H₅⁴⁺ as an irregular planar cluster, lowest π state: a lower bound from the local energy of a combination of Slater functions

An electron moves around these fixed nuclei, with positions (x, y, z) in bohr:
  1: charge 1 at (−3.1, 1.6, 0)
  2: charge 1 at (−3, −2, 0)
  3: charge 1 at (0.1, 0.3, 0)
  4: charge 1 at (2.8, 2.7, 0)
  5: charge 1 at (3.1, −2.7, 0)
E is the lowest level that is odd in z. In atomic units, without the constant repulsion between the nuclei, H = −∇²/2 + V, where V is the sum over the nuclei of −(charge)/(distance from the nucleus). The lowest such state is χ = z times a positive function, as it has no nodes beyond those that its symmetry forces. Since ∇²χ = 0, ∇²(χf) = χΔf, where Δf = ∇²f + 2∇χ·∇f/χ.
A variational calculation with many Gaussians gives E ≈ −1.0069 (computed). The task is to prove a lower bound without a basis set.

Terms that are alike share a coefficient, and are written as sums:
  Σ is over all the nuclei
  Σ_B is over nucleus 2
  Σ_C is over nucleus 3
  Σ_K is over the pair (1, 3), 3.5 apart
  Σ_L is over the pair (1, 2), 3.6 apart
  Σ_M is over the pair (3, 4), 3.6 apart
  Σ_N is over the pair (2, 3), 3.9 apart
  Σ_O is over the pair (3, 5), 4.2 apart
  Σ_P is over the pair (4, 5), 5.4 apart
Inside a sum, a is the electron's distance from the first nucleus and b from the second. So |∇a| = 1 and Δa = 4/a, and c = ∇a·∇b is the cosine of the angle between the directions to the two nuclei. Also r² = x² + y² + z².

For a positive function P, which may have cusps but no kink across a surface, the local energy of φ = χP is
  W = Hφ/φ = V − ΔP/(2P).
For any state ψ of this symmetry, integration by parts gives ⟨ψ|H − W|ψ⟩ = ∫|∇ψ − ψ∇φ/φ|²/2 ≥ 0, so E ≥ inf W (Barta's inequality). If P is a linear combination of fixed functions, W ≥ a given bound is one linear constraint on the coefficients for each point, so the best bound comes from linear programs, and needs no integrals. Only a few constraints are active. Adding a multiple of f to P changes W at the rate ((V − W)f − Δf/2)/P. The sum of these rates, weighted by the active constraints' Lagrange multipliers, is the rate at which the best bound starts to change, so it gives the coefficient's sign. The exception is an f that outgrows P far away, as a negative coefficient would then make P negative. Limits are for ε → 0⁺. Where W diverges, the constraint is that its leading coefficient is not negative, and the rates are those of that coefficient. The rates use the printed coefficients. Multipliers and optimized values are only computed. The multipliers add up to 1, apart from those where W diverges, and negligible ones are left out. “Proved” means that P > 0 and W ≥ the bound were verified for all configurations by interval arithmetic on boxes, with 1/r as a coordinate far away, and with each pole bounded through its coefficient. Proved bounds are rounded down, and the gaps and their percentages come from the bounds and E as printed.

Far away, W tends to −k²/2 if P falls off as exp(−kr), so the bound can only approach E if k ≤ √(−2E) ≈ 1.42. Start with equal orbitals on all the nuclei, P = Σ(exp(−1.3a)). At a nucleus, W has a pole with coefficient 2.6/P minus the charge. For one nucleus of each kind:
  nucleus 1: P ≈ 1.021, coefficient 1.547
  nucleus 2: P ≈ 1.016, coefficient 1.559
  nucleus 3: P ≈ 1.031, coefficient 1.522
  nucleus 4: P ≈ 1.010, coefficient 1.574
  nucleus 5: P ≈ 1.005, coefficient 1.587
No pole is negative, and E ≥ −1.4 is proved, which leaves a gap of 0.39 to the computed E. W is lowest at (−1.9, −0.2, 0), 2.1 from nuclei 2 and 3, which is constraint (1).

Each new term comes from a scan of simple ones, with exponents and constants sized from the variational calculation. Every candidate in turn is added, with all the coefficients roughly optimized, and is set aside if that fails or makes them very large. One of the rest is picked by how close its bound comes to the computed E, with a penalty for a long formula. The other candidates shown are sampled afterwards, favouring those that gain, but leaving out any that beat it or nearly tie. Pairs of the candidates shown are tried too, though some may be skipped. A pair is kept only if it looks clearly better than those tried that include the term picked and have no tiny coefficient. The search also tries dropping a term that it added earlier. These tries are reported only when they are adopted.

Round 1. About 220 candidates are tried for a term βf, including these:
  f = Σ_K(ab exp(−0.65a − 0.65b)), Δf = Σ_K((4a/b + 4b/a − 1.3a(3 + c) − 1.3b(3 + c) + 2c + 0.845ab(1 + c)) exp(−0.65a − 0.65b)). It outgrows P far away, so β ≥ 0.
  f = Σ_N((a² − b²) exp(−2a)), Δf = Σ_N((−16a + 8b²/a + 4a² − 4b² + 8bc) exp(−2a)).
  f = Σ_N((a − b) exp(−1.3a)), Δf = Σ_N((4/a − 5.2(a − b)/a − 4/b + 2.6(c − 1) + 1.69(a − b)) exp(−1.3a)).
  f = Σ_O((a − b)² exp(−0.65a − 0.65b)), Δf = Σ_O((8(a − b)/a − 2.6(a − b)²/a − 8(a − b)/b − 2.6(a − b)²/b + 4(1 − c) + 0.845(1 + c)(a − b)²) exp(−0.65a − 0.65b)).
  f = Σ_O(exp(−0.65a − 0.65b)/(a + b)), Δf = Σ_O((−2.6/(a(a + b)) − 2.6/(b(a + b)) + 0.845(1 + c)/(a + b) − 4/(a(a + b)²) − 4/(b(a + b)²) + 2.6(1 + c)/(a + b)² + 4(1 + c)/(a + b)³) exp(−0.65a − 0.65b)).
  f = Σ_N((b² − a²) exp(−2b)), Δf = Σ_N((8a²/b − 16b − 4a² + 8ac + 4b²) exp(−2b)).
With all the coefficients optimized again:
  f | rate at (1) | best β | bound
  Σ_K(ab exp(−0.65a − 0.65b)) | 0.23 | 0.70 | −1.328
  Σ_N((a² − b²) exp(−2a)) | 1.1 | 0.035 | −1.369
  Σ_N((a − b) exp(−1.3a)) | 0.74 | 0.10 | −1.334
  Σ_O((a − b)² exp(−0.65a − 0.65b)) | 0.020 | no gain (meaning under about 1% of what is left to gain)
  Σ_O(exp(−0.65a − 0.65b)/(a + b)) | −0.0021 | no gain
  Σ_N((b² − a²) exp(−2b)) | 1.2 | 0.035 | −1.360
Keep Σ_K(ab exp(−0.65a − 0.65b)), so that P = Σ(exp(−1.3a)) + β Σ_K(ab exp(−0.65a − 0.65b)).
With β = 0.7, E ≥ −1.33 is proved, which leaves a gap of 0.32.
At the optimum, the active constraint is:
  (1) (−1.58, 0, 0), 1.7 from nucleus 3: multiplier 1

Round 2. About 220 candidates are tried for a term γf, including these:
  f = Σ_O(exp(−1.3b)/(10 + a)), Δf = Σ_O((−5.2/(b(10 + a)) + 1.69/(10 + a) − 4/(a(10 + a)²) + 2.6c/(10 + a)² + 2/(10 + a)³) exp(−1.3b)).
  f = Σ_P(exp(−0.26a − 1.04b)), Δf = Σ_P((−1.04/a − 4.16/b + 0.0676(17 + 8c)) exp(−0.26a − 1.04b)).
  f = Σ_M(b exp(−1.3a)), Δf = Σ_M((4/b − 5.2b/a + 1.69b − 2.6c) exp(−1.3a)).
  f = z² exp(−1.3√(5 + r²))/(5 + r²), Δf = (6/(5 + r²) − 11.7z²/((5 + r²)√(5 + r²)) − 18z²/(5 + r²)² + 1.69r²z²/(5 + r²)² + 6.5r²z²/((5 + r²)²√(5 + r²)) + 8r²z²/(5 + r²)³) exp(−1.3√(5 + r²)).
  f = Σ_C(a² exp(−2a)), Δf = Σ_C((10 − 16a + 4a²) exp(−2a)).
  f = Σ_L(exp(−0.26a − 1.04b)), Δf = Σ_L((−1.04/a − 4.16/b + 0.0676(17 + 8c)) exp(−0.26a − 1.04b)).
With all the coefficients optimized again:
  f | rate at (1) | best γ | bound
  Σ_O(exp(−1.3b)/(10 + a)) | −0.00016 | no gain
  Σ_P(exp(−0.26a − 1.04b)) | −0.0016 | no gain
  Σ_M(b exp(−1.3a)) | 0.46 | 0.031 | −1.32
  z² exp(−1.3√(5 + r²))/(5 + r²) | −0.027 | −4.1 | −1.26
  Σ_C(a² exp(−2a)) | 0.11 | 0.58 | −1.30
  Σ_L(exp(−0.26a − 1.04b)) | 0.0067 | no gain
Keep z² exp(−1.3√(5 + r²))/(5 + r²), so that P = Σ(exp(−1.3a)) + β Σ_K(ab exp(−0.65a − 0.65b)) + γz² exp(−1.3√(5 + r²))/(5 + r²).
With γ = −4 and β = 0.9, E ≥ −1.27 is proved, which leaves a gap of 0.26.

Round 3. So far k = 1.3. Try other values in P = Σ(exp(−ka)) + β Σ_K(ab exp(−0.5ka − 0.5kb)) + γz² exp(−k√(5 + r²))/(5 + r²), optimizing the coefficients for each:
  k = 1: −1.281
  k = 1.1: −1.291
  k = 1.2: −1.282
  k = 1.3: −1.257
  k = 1.4: −1.278
So k stays at 1.3.

Round 4. About 220 candidates are tried for a term δf, including these:
  f = x² exp(−2√(5 + r²)), Δf = (2 + 4r²x²/(5 + r²) + 2r²x²/((5 + r²)√(5 + r²)) − 18x²/√(5 + r²)) exp(−2√(5 + r²)).
  f = Σ_K(exp(−a − b)), Δf = Σ_K((−4/a − 4/b + 2 + 2c) exp(−a − b)).
  f = Σ_M(exp(−1.3b)/(10 + a)), Δf = Σ_M((−5.2/(b(10 + a)) + 1.69/(10 + a) − 4/(a(10 + a)²) + 2.6c/(10 + a)² + 2/(10 + a)³) exp(−1.3b)).
  f = Σ_K(exp(−1.04a − 0.26b)), Δf = Σ_K((−4.16/a − 1.04/b + 0.0676(17 + 8c)) exp(−1.04a − 0.26b)).
  f = Σ_O(exp(−1.3b)/(10 + a)).
  f = Σ_M(b² exp(−1.3a)), Δf = Σ_M((10 − 5.2b²/a + 1.69b² − 5.2bc) exp(−1.3a)).
With all the coefficients optimized again:
  f | best δ | bound
  x² exp(−2√(5 + r²)) | 3.1 | −1.229
  Σ_K(exp(−a − b)) | 1.6 | −1.241
  Σ_M(exp(−1.3b)/(10 + a)) | no gain
  Σ_K(exp(−1.04a − 0.26b)) | 0.23 | −1.243
  Σ_O(exp(−1.3b)/(10 + a)) | no gain
  Σ_M(b² exp(−1.3a)) | 0.025 | −1.253
Keep x² exp(−2√(5 + r²)), so that P = Σ(exp(−1.3a)) + β Σ_K(ab exp(−0.65a − 0.65b)) + γz² exp(−1.3√(5 + r²))/(5 + r²) + δx² exp(−2√(5 + r²)).
With δ = 3, γ = −2 and β = 0.8, E ≥ −1.24 is proved, which leaves a gap of 0.23.
At the optimum, the active constraints are:
  (1) (−2.56, 0.06, 0), 1.6 from nucleus 1: multiplier 0.58
  (2) (0.08, −1.01, 1.54), 2.0 from nucleus 3: multiplier 0.33
  (3) (0.2, −2.4, 0), 2.7 from nucleus 3: multiplier 0.09

Round 5. About 220 candidates are tried for a term ηf, including these:
  f = Σ_M(b² exp(−1.3a)).
  f = exp(−1.3√(5 + r²)), Δf = (1.69r²/(5 + r²) + 1.3r²/((5 + r²)√(5 + r²)) − 6.5/√(5 + r²)) exp(−1.3√(5 + r²)).
  f = Σ_C(a² exp(−1.3a)), Δf = Σ_C((10 − 10.4a + 1.69a²) exp(−1.3a)).
  f = Σ_B(a² exp(−4a)), Δf = Σ_B((10 − 32a + 16a²) exp(−4a)).
  f = x exp(−1.3√(5 + r²))/(5 + r²), Δf = (−9.1x/((5 + r²)√(5 + r²)) − 14x/(5 + r²)² + 1.69r²x/(5 + r²)² + 6.5r²x/((5 + r²)²√(5 + r²)) + 8r²x/(5 + r²)³) exp(−1.3√(5 + r²)).
  f = Σ_N(b² exp(−1.3a)), Δf = Σ_N((10 − 5.2b²/a + 1.69b² − 5.2bc) exp(−1.3a)).
With all the coefficients optimized again:
  f | rates at (1), (2), (3) | weighted sum | best η | bound
  Σ_M(b² exp(−1.3a)) | −0.40, 3.4, 1.4 | 1.0 | 0.017 | −1.217
  exp(−1.3√(5 + r²)) | −0.0051, 0.054, 0.027 | 0.017 | 7.7 | −1.190
  Σ_C(a² exp(−1.3a)) | −0.077, 0.40, 0.37 | 0.12 | 0.30 | −1.203
  Σ_B(a² exp(−4a)) | −0.0045, −0.00017, −0.00070 | −0.0027 | −4.3 | −1.222
  x exp(−1.3√(5 + r²))/(5 + r²) | −0.000992, 0.00135, 0.00130 | −0.000013 | no gain
  Σ_N(b² exp(−1.3a)) | −1.2, −0.29, −0.59 | −0.84 | −0.010 | −1.221
Keep exp(−1.3√(5 + r²)), so that P = Σ(exp(−1.3a)) + β Σ_K(ab exp(−0.65a − 0.65b)) + γz² exp(−1.3√(5 + r²))/(5 + r²) + δx² exp(−2√(5 + r²)) + η exp(−1.3√(5 + r²)).
With η = 7, δ = 10, γ = −3 and β = 0.1, E ≥ −1.197 is proved, which leaves a gap of 0.19.

In all, P = Σ(exp(−1.3a)) + 0.1 Σ_K(ab exp(−0.65a − 0.65b)) − 3z² exp(−1.3√(5 + r²))/(5 + r²) + 10x² exp(−2√(5 + r²)) + 7 exp(−1.3√(5 + r²))
gives E ≥ −1.197. The gap is 19% of the binding energy, −E.